A particle in a convex heptagon

The vertices are A(2, 0), B(4, 1), C(6, 3), D(5, 5), E(1, 6), F(0, 4) and G(0, 1). Bound the lowest eigenvalue λ of the continuum −∇² with hard walls.

Bounds are rounded outwards (lower ones down, upper ones up), and mean energies are rounded up. Gaps and errors come from the printed bounds.

Each side has a linear function d that vanishes on it, and a point's distance from it is d/|∇d|.

side | function | length | value at (3, 3) | length/distance
AB | d₁ = 2y + 2 − x | √5 | 5 | 1
BC | d₂ = y + 3 − x | 2√2 | 3 | 4/3
CD | d₃ = 15 − 2x − y | √5 | 6 | 5/6
DE | d₄ = 25 − x − 4y | √17 | 10 | 17/10
EF | d₅ = 2x + 4 − y | √5 | 7 | 5/7
FG | d₆ = x | 3 | 3 | 1
GA | d₇ = x + 2y − 2 | √5 | 7 | 5/7

The area is S = 25, the perimeter P = 18.8958, and the last column adds up to Q = 7.2952. As 2d₁ + d₄ + 3d₆ = 29, the inradius is R ≤ 29/(2√5 + √17 + 3) ≤ 2.502. With j = 2.4048255… the first zero of J₀, the classical inequalities for convex regions give:

name | inequality | bound
Hersch | λ ≥ (π/2R)² | 0.3941
Makai | λ ≥ (πP/4S)² | 0.3523
Faber–Krahn | λ ≥ πj²/S | 0.7267
Pólya–Szegő | λ ≤ j²Q/2S | 0.8438
Pólya | λ ≤ (πP/2S)² | 1.410

Next, |∇ψ|² = (1/10)(∂xψ + 3∂yψ)² + (1/10)(3∂xψ − ∂yψ)². The longest chords in these directions are (23/13)×(1, 3) (between A and (49/13, 69/13)) and (13/7)×(3, −1) (between C and (3/7, 34/7)). On a chord t×v, the squared derivative along v costs at least π²/t², so λ ≥ π²(169/5290 + 49/1690) ≥ 0.6014.

Barta's bound is the infimum of −∇²φ/φ for a positive φ. With φ = d₁^0.1 d₂^0.9 d₃^0.3 d₄^0.8 d₅^0.8 d₆^0.2 d₇^0.8 that ratio is

0.45/d₁² + 0.18/d₂² + 1.05/d₃² + 2.72/d₄² + 0.8/d₅² + 0.16/d₆² + 0.8/d₇² − 0.54/(d₁d₂) + 1.12/(d₁d₄) + 0.64/(d₁d₅) + 0.04/(d₁d₆) − 0.48/(d₁d₇) − 0.54/(d₂d₃) + 4.32/(d₂d₄) + 4.32/(d₂d₅) + 0.36/(d₂d₆) − 1.44/(d₂d₇) − 2.88/(d₃d₄) + 1.44/(d₃d₅) + 0.24/(d₃d₆) + 1.92/(d₃d₇) − 2.56/(d₄d₅) + 0.32/(d₄d₆) + 11.52/(d₄d₇) − 0.64/(d₅d₆) − 0.32/(d₆d₇).

Exact Bernstein coefficients on 10 triangles show it to be at least 0.546. At (2.4, 2.7), where d = (5, 3.3, 7.5, 11.8, 6.1, 2.4, 5.8), it is 0.5475. This bound is below Faber–Krahn's.

Crouzeix–Raviart elements prove λ₂ ≥ 1.79, so Temple's bound is mean − variance/(1.79 − mean). The trial states are d₁d₂d₃d₄d₅d₆d₇ times a polynomial. The mean energy and variance below belong to the polynomial that is best for Temple, and Rayleigh's upper bound has its own.

degree | terms | mean | variance | Temple | Rayleigh | gap/Rayleigh | time
0 | 1 | 0.8634 | 0.3757 | 0.4579 | 0.8634 | 47% | 8 ms
1 | 3 | 0.8643 | 0.3756 | 0.4585 | 0.8276 | 45% | 10 ms
2 | 6 | 0.86504 | 0.36745 | 0.4677 | 0.7927 | 41% | 10 ms
4 | 15 | 0.87733 | 0.30864 | 0.5391 | 0.7757 | 31% | 20 ms
6 | 28 | 0.87887 | 0.2714 | 0.5809 | 0.7706 | 25% | 40 ms
8 | 45 | 0.8783 | 0.24472 | 0.6098 | 0.7687 | 21% | 60 ms

Lehmann–Goerisch with 906 quintic finite-element functions gives 0.7671020 ≤ λ ≤ 0.7671027. Measured from the latter, Temple's error at degree 8 is about 98 times Rayleigh's. At B, with 161.6°, ψ grows as r^1.11, but these polynomials as r².